A particle in a floor plan of twelve rectangles

· A · B ·
· C D E ·
F G H I J
· K L · ·

The columns are 2, 2, 1, 1 and 1 wide, and the rows, from the top, 3, 2, 4 and 1 high. Bound the lowest eigenvalue λ of the continuum −∇² in the lettered region, with ψ = 0 on its walls. Then bound the probabilities of some well-occupied rectangles.

Bounds, including those on probabilities, are rounded outwards (lower ones down, upper ones up). Gaps and the probabilities' ranges come from the printed bounds.

Enlarging the region lowers λ, so the enclosing 7×10 box gives λ ≥ π²(1/49 + 1/100) ≥ 0.3001. Rounding it into a disc of the same area 48 also lowers it (Faber–Krahn), so λ ≥ 2.4048²π/48 ≥ 0.3785. Along a wall-to-wall chord of length ℓ, the kinetic energy is at least π²/ℓ² per unit probability. Summed over the axis-parallel chords through a point, 1/ℓ² is 1/100 + 1/49 = 149/4900 in G; 1/81 + 1/49 = 130/3969 in I; 1/49 + 1/49 = 2/49 in H; 1/100 + 1/16 = 29/400 in C; 1/81 + 1/16 = 97/1296 in E; 1/49 + 1/16 = 65/784 in D, F and J; and no less in A, B, K and L. So λ ≥ 149π²/4900 ≥ 0.3001.

The inscribed 7×4 rectangle FGHIJ gives λ ≤ 65π²/784 ≤ 0.8183. A better trial state mixes the normalized ground states of three rectangles, each extended by zero: u₁ on FGHIJ (7×4, level 0.8183), u₂ on CDEGHI (4×6, level 0.8911) and u₃ on CDGHKL (3×7, level 1.299). Where they overlap, (∫uᵢuⱼ, ∫∇uᵢ·∇uⱼ) is (0.703, 0.335) for u₁u₂; (0.693, 0.280) for u₁u₃; (0.858, 0.703) for u₂u₃. These are rounded to the safe side, and ψ = 5u₁ + 3u₂ + u₃ has ∫ψ² ≥ 68.168 and ∫|∇ψ|² ≤ 46.8444, so λ ≤ 0.6872.

Hersch's method gives each shared edge its own number p, and adds p∫ψ² over that edge to the energy on one side and −p∫ψ² on the other, which changes nothing in total. Each rectangle then separates into intervals with these Robin coefficients at their ends (∞ at walls), and λ is at least the lowest rectangle's level. The table gives each interval's two coefficients and its ground state, with rounded constants and coordinates measured within the rectangle, and adds up the exact levels, each rounded down.

rectangle | x ends: ground state | y ends: ground state | level ≥
A | (∞, ∞): sin(πx/2) | (−1.4, ∞): sinh(1.40(3−y)) | 2.467 − 1.959 = 0.508
B | (∞, ∞): sin(πx) | (−3.06, ∞): sinh(3.06(3−y)) | 9.869 − 9.364 = 0.505
C | (∞, 0.14): sin(0.866x) | (−0.56, 1.4): sinh(0.488(2−y) + 0.36) | 0.749 − 0.239 = 0.510
D | (−0.14, 0.62): cos(0.581x + 0.24) | (−0.38, ∞): sin(0.414(2−y)) | 0.337 + 0.171 = 0.508
E | (−0.62, ∞): sin(1.03(1−x)) | (−0.79, 3.06): sinh(0.742(2−y) + 0.25) | 1.057 − 0.551 = 0.506
F | (∞, −0.57): sinh(0.329x) | (∞, ∞): sin(πy/4) | −0.108 + 0.616 = 0.508
G | (0.57, 0.08): cos(0.503x − 0.85) | (1.14, 0.56): sin(0.500y + 0.41) | 0.252 + 0.249 = 0.501
H | (−0.08, 0.43): cos(0.531x + 0.15) | (1.35, 0.38): sin(0.476y + 0.34) | 0.282 + 0.226 = 0.508
I | (−0.43, 1.03): sin(0.362(1−x) + 0.34) | (∞, 0.79): sin(0.619y) | 0.130 + 0.383 = 0.513
J | (−1.03, ∞): sinh(0.301(1−x)) | (∞, ∞): sin(πy/4) | −0.091 + 0.616 = 0.525
K | (∞, 0.38): sin(0.972x) | (∞, −1.14): sinh(0.657y) | 0.944 − 0.432 = 0.512
L | (−0.38, ∞): sin(1.28(1−x)) | (∞, −1.35): sinh(1.06y) | 1.645 − 1.127 = 0.518

Hence λ ≥ 0.501, set by G. Subdividing tightens this. Each row below uses the optimal p on its grid for the lower bound, and Rayleigh–Ritz with piecewise biquadratic functions for the upper one. Graded parts grow as 1:3:5:… from both ends.

parts per side | numbers p | functions | lower | upper | gap/upper | time
1 | 14 | 29 | 0.506 | 0.559 | 9.5% | 5 ms
2 equal | 76 | 153 | 0.516 | 0.552 | 6.5% | 10 ms
4 equal | 344 | 689 | 0.529 | 0.547 | 3.3% | 30 ms
8 equal | 1456 | 2913 | 0.5370 | 0.5453 | 1.5% | 0.1 s
8 graded | 1456 | 2913 | 0.5406 | 0.5445 | 0.72% | 0.2 s
16 graded | 5984 | 11969 | 0.5431 | 0.5443 | 0.22% | 0.6 s

The certificate's 0.501 closes 74% of the gap between Faber–Krahn's 0.3785 and the upper bound 0.5443.

Add a potential ±v where the ground state has probability P. As a trial state it gives λ(±v) ≤ λ ± vP, so with λ ≤ 0.5443, Hersch's lower bounds on λ(+v) and λ(−v) confine P.

place | v | λ(+v) ≥ | λ(−v) ≥ | proved range of P | best trial state
G | 0.1 | 0.5884 | 0.4935 | 44.1% to 50.8% | 47.5%
H | 0.2 | 0.5883 | 0.4910 | 22.0% to 26.7% | 24.3%
I | 0.2 | 0.5612 | 0.5198 | 8.4% to 12.3% | 10.3%
F | 0.2 | 0.5550 | 0.5261 | 5.3% to 9.1% | 7.1%